22 + 4 unequal charges on the sphere S² with the long-range repulsion −r

26 classical particles lie on the unit sphere in ℝ³: 22 of kind A with charge q = 1 and 4 of kind B with charge q = 3. A pair at chord distance r has the energy qq′ times −r. Enclose the lowest total energy E₀.

Bounds are rounded outwards (lower ones down, upper ones up). Unless stated otherwise, gaps come from the printed bounds.

With t = x·y = 1 − r²/2, two unit charges have f(t) = −(2 − 2t)^(1/2). The zonal polynomials of S² are P₁ = t, P₂ = (3t² − 1)/2, P₃ = (5t³ − 3t)/2, P₄ = (35t⁴ − 30t² + 3)/8, … By the addition theorem, Σ_ij z_i z_j P_k(t_ij) ≥ 0 for any weights z.

First take z = q. Then any h = Σ c_k P_k ≤ f with c₁, c₂, … ≥ 0 gives E₀ ≥ [1156c₀ − 58h(1)]/2, as Σq = 34 and Σq² = 58. That is the Delsarte–Yudin problem for M = 578/29 ≈ 19.931 equal particles. If their low multipoles vanished, a particle's partners would have Σ t^j = M⟨t^j⟩ − 1, with the uniform average ⟨t^j⟩, that is −1, 5.6437, −1, 2.9862, −1, 1.8473, … The best h of degree m touches f at the nodes t of their Gauss or Radau rule, with weights w, and proves 29 Σ w f. The table uses the unrounded t and w.
m | t (w) | f(t) | lower bound
1 | −0.053 (18.93) | −1.451 | −796.7
2 | −1 (4.69), 0.259 (14.24) | −2.000, −1.217 | −774.8
3 | −0.606 (9.29), 0.481 (9.64) | −1.792, −1.019 | −767.86
4 | −1 (2.03), −0.348 (9.42), 0.575 (7.48) | −2.000, −1.642, −0.9216 | −766.16
5 | −0.801 (4.9), −0.108 (8.05), 0.635 (5.98) | −1.898, −1.489, −0.8550 | −765.532
6 | −1 (0.99), −0.656 (5.41), −0.002 (7.09), 0.654 (5.44) | −2.000, −1.820, −1.415, −0.8323 | −765.408

A single h touches f at the same t for all pairs, whatever their charges. Instead give pairs of the kinds a and b their own h_ab = c_ab + Σ G_k[a, b] P_k ≤ f. If the matrices G_k are positive semidefinite, each multipole term T_k = ½ Σ_ij q_i q_j G_k[a_i, a_j] P_k(t_ij) is nonnegative, and E is a constant plus Σ_pairs qq′(f − h_ab) + Σ T_k. A certificate of degree 4, checked in interval arithmetic, is
h_AA = −1.34194 + 0.7828 P₁ + 0.1642 P₂ + 0.0593 P₃ + 0.0197 P₄
h_AB = −1.34391 + 0.7728 P₁ + 0.1519 P₂ + 0.0464 P₃ + 0.0111 P₄
h_BB = −1.34736 + 0.763 P₁ + 0.1406 P₂ + 0.0366 P₃ + 0.0063 P₄
The G_k pass an exact positivity test, with determinants 5.7×10⁻⁵, 1.3×10⁻⁵, 1.7×10⁻⁵, 9.0×10⁻⁷. The constant is qq′c_ab for each pair, less ½q² Σ_k G_k[a, a] for each particle:
E₀ ≥ 231 × (−1.34194) + 264 × (−1.34391) + 54 × (−1.34736) − 11 × 1.026 − 18 × 0.9465 = −765.86082.

Semidefinite programs give the best certificates. The middle columns are the dual optimum's nearest shell with at least 0.05 partners, as t (partners), and are uncertified.
degree | A around A | A around B | B around B | lower bound | seconds
1 | −0.007 (21) | −0.074 (22) | −0.146 (3) | −796.5 | 0.04
2 | 0.322 (16.36) | 0.226 (15.46) | 0.122 (2.71) | −774.55 | 0.07
4 | 0.663 (8.84) | 0.504 (7.58) | 0.356 (2.14) | −765.83 | 0.1
6 | 0.767 (5.93) | 0.55 (5.44) | 0.367 (2.62) | −764.905 | 0.2
9 | 0.801 (4.71) | 0.588 (3.84) | 0.407 (2.63) | −764.7198 | 0.3
15 | 0.803 (4.65) | 0.588 (3.82) | 0.408 (2.63) | −764.7179 | 0.5
24 | 0.803 (4.64) | 0.587 (3.83) | 0.408 (2.63) | −764.7178 | 0.9

The best of 800 numerical descents (point group Cs) has its nearest pairs in these ranges (up to four in a row).
pairs | t (partners) | energy of all such pairs
A around A | 0.84 to 0.72 (4.64), 0.64 (0.18), 0.54 to 0.16 (6.45), 0.07 (0.18) | −295.94208
A around B | 0.63 to 0.58 (3.75), 0.21 to 0.07 (4), −0.01 to −0.07 (1), −0.26 (1) | −403.68533
B around B | 0.4 (2.5), −0.54 (0.5) | −65.07127
So −764.7178 ≤ E₀ ≤ −764.6986. Relative to the correlation energy (the 32.70 saved over random positions), the gap is 2.2% with a single h of degree 6, and with matrices 97% at degree 1, 30% at 2, 3.5% at 4, 0.63% at 6, 0.065% at 9, 0.059% at 15 and 0.059% at 24.

From unrounded values, the last gap comes from f − h on AA pairs (25%), f − h on AB pairs (13%), T₃ (13%), T₇ (11%) and other terms, each no larger (38% in all). In the degree-24 certificate, the top eigenvectors of G₁, G₂, …, times the charges, weight a B 2.95, 2.68, 2.19, 1.45, 0.59 times as much as an A, against the charge ratio 3.